Stability against breakup of charges (+2, −1, −1, −1) of masses (3, 1.5, 1, 1) in a plane

Four point charges move in a continuous plane, with H = Σ pᵢ²/2mᵢ + Σᵢ<ⱼ qᵢqⱼ/rᵢⱼ and ħ = 1. Particles 1 to 4 have charges +2, −1, −1, −1 and masses 3, 1.5, 1, 1. E is the bottom of the spectrum, at zero total momentum, with identical particles symmetric in space. Labels such as 12 name groups of particles. Is there a bound state, and by how much?

All bounds are rounded outwards (lower ones down, upper ones up), with T and the required −V rounded up. Percentages come from the printed numbers and, except the first trial function's, are rounded down.

By the HVZ theorem the continuum starts at the lowest breakup into two fragments. A trial energy proves binding only against lower bounds on those. A fragment with no attraction counts as 0, and a pair with attraction −g/r and ν = 1/mᵢ + 1/mⱼ has −2g²/ν. Triples are bounded below by a verified local energy (Barta) or by their pairs. Upper bounds come from Gaussians or from their own breakups. Rounded outwards:
12: g = 2, ν = 1, energy −8
13, 14: g = 2, ν = 4/3, energy −6
123, 124: [−10.5443, −10.5079], at least 31% below its pair 12
134: [−8.9317, −8.9021], at least 48% below its pair 13

The breakups, up to symmetry, are:
fragments | their charges | energy
123 + 4 | 0, −1 | [−10.5443, −10.5079]
134 + 2 | 0, −1 | [−8.9317, −8.9021]
12 + 34 | +1, −2 | −8
13 + 24 | +1, −2 | −6
234 + 1 | −3, +2 | 0
The lowest is 123 + 4.

A first trial function is exp(−Σ aᵢⱼrᵢⱼ²), with a₁₂ = 6.0, a₁₃ = a₁₄ = 0.51 and the rest zero. Its kinetic energy is Σaν ≈ (6.0 × 1 + 2 × 0.51 × 4/3) ≈ 7.36. Each ⟨1/r⟩ is √(2π/Ω), where Ω is the pair's resistance in a network of conductances aᵢⱼ: Ω₁₂ = 0.1667, Ω₁₃ = Ω₁₄ = 1.961, Ω₂₃ = Ω₂₄ = 2.127, Ω₃₄ = 3.922. The potential energy is −2 × 6.139 − 4 × 1.790 + 2 × 1.719 + 1.266 ≈ −14.73. The total, about −7.37, is 30% short of −10.5443.

Sums of such Gaussians, symmetrized and with every aᵢⱼ locally optimized as a random search adds terms, under a growing cap on their widths, give in ball arithmetic the upper bounds U. Margins are relative, and rounded down.
Gaussians | U | margin below −10.5443 | below −10.5079 (no proof) | seconds
1 | −7.89 | −25.2% | −25.0% | 0.02
3 | −10.05 | −4.69% | −4.36% | 0.08
8 | −10.73 | 1.76% | 2.11% | 0.3
20 | −10.9265 | 3.62% | 3.98% | 0.9
60 | −10.9713 | 4.04% | 4.41% | 2.4
200 | −10.9754 | 4.08% | 4.44% | 10

U first passes −10.5443 with eight Gaussians. The system is bound, by at least 0.431. A separate splitting of H into triples gives E ≥ −11.504, so the binding energy is at most 0.997.

In the last trial state (⟨1/r⟩ is rounded so as to raise the energy, and ⟨r⟩ is uncertified):
pairs | qᵢqⱼ | ⟨1/r⟩ | ⟨r⟩ | ⟨r⟩ of the pair alone
12 | −2 | 6.9179 | 0.313 | 0.250
13, 14 | −2 | 3.6149 | 0.690 | 0.333
23, 24 | +1 | 2.3653 | 0.788 | –
34 | +1 | 1.6143 | 1.08 | –
Its potential energy is thus V ≤ −21.950, and its kinetic energy is found to be T ≤ 9.5164/m₁ + 6.1682/m₂ + 1.8456/m₃ + 1.8456/m₄. For other masses the same state, best dilated, gives E ≤ −V²/(4T). That proves binding if it's below each breakup whose fragments don't have opposite charges, since a 1/r tail binds any that do. For a fragment of three or more, lighter particles keep the lower bound, and ones f times as heavy at worst multiply it by f. For example:
change | T | E ≤ | those breakups ≥ | verdict
m₁ × 0.97 | 11.074 | −10.876 | −10.545 (123 + 4) | bound
m₁ × 1.03 | 10.884 | −11.066 | −10.861 (123 + 4) | bound
m₂ × 0.97 | 11.103 | −10.848 | −10.545 (123 + 4) | bound
m₂ × 1.03 | 10.856 | −11.095 | −10.861 (123 + 4) | bound
m₃ × 0.97 | 11.033 | −10.917 | −10.545 (123 + 4) | bound
m₃ × 1.03 | 10.922 | −11.028 | −10.861 (123 + 4) | bound
m₃ and m₄ × 0.97 | 11.090 | −10.861 | −10.545 (123 + 4) | bound
m₃ and m₄ × 1.03 | 10.868 | −11.083 | −10.861 (123 + 4) | bound
At the original masses it's enough that −V ≥ 21.516 > √(4 × 10.976 × 10.5443). The repulsions add up to at most 6.345 and can only raise thresholds, so they could all be 6.8% stronger.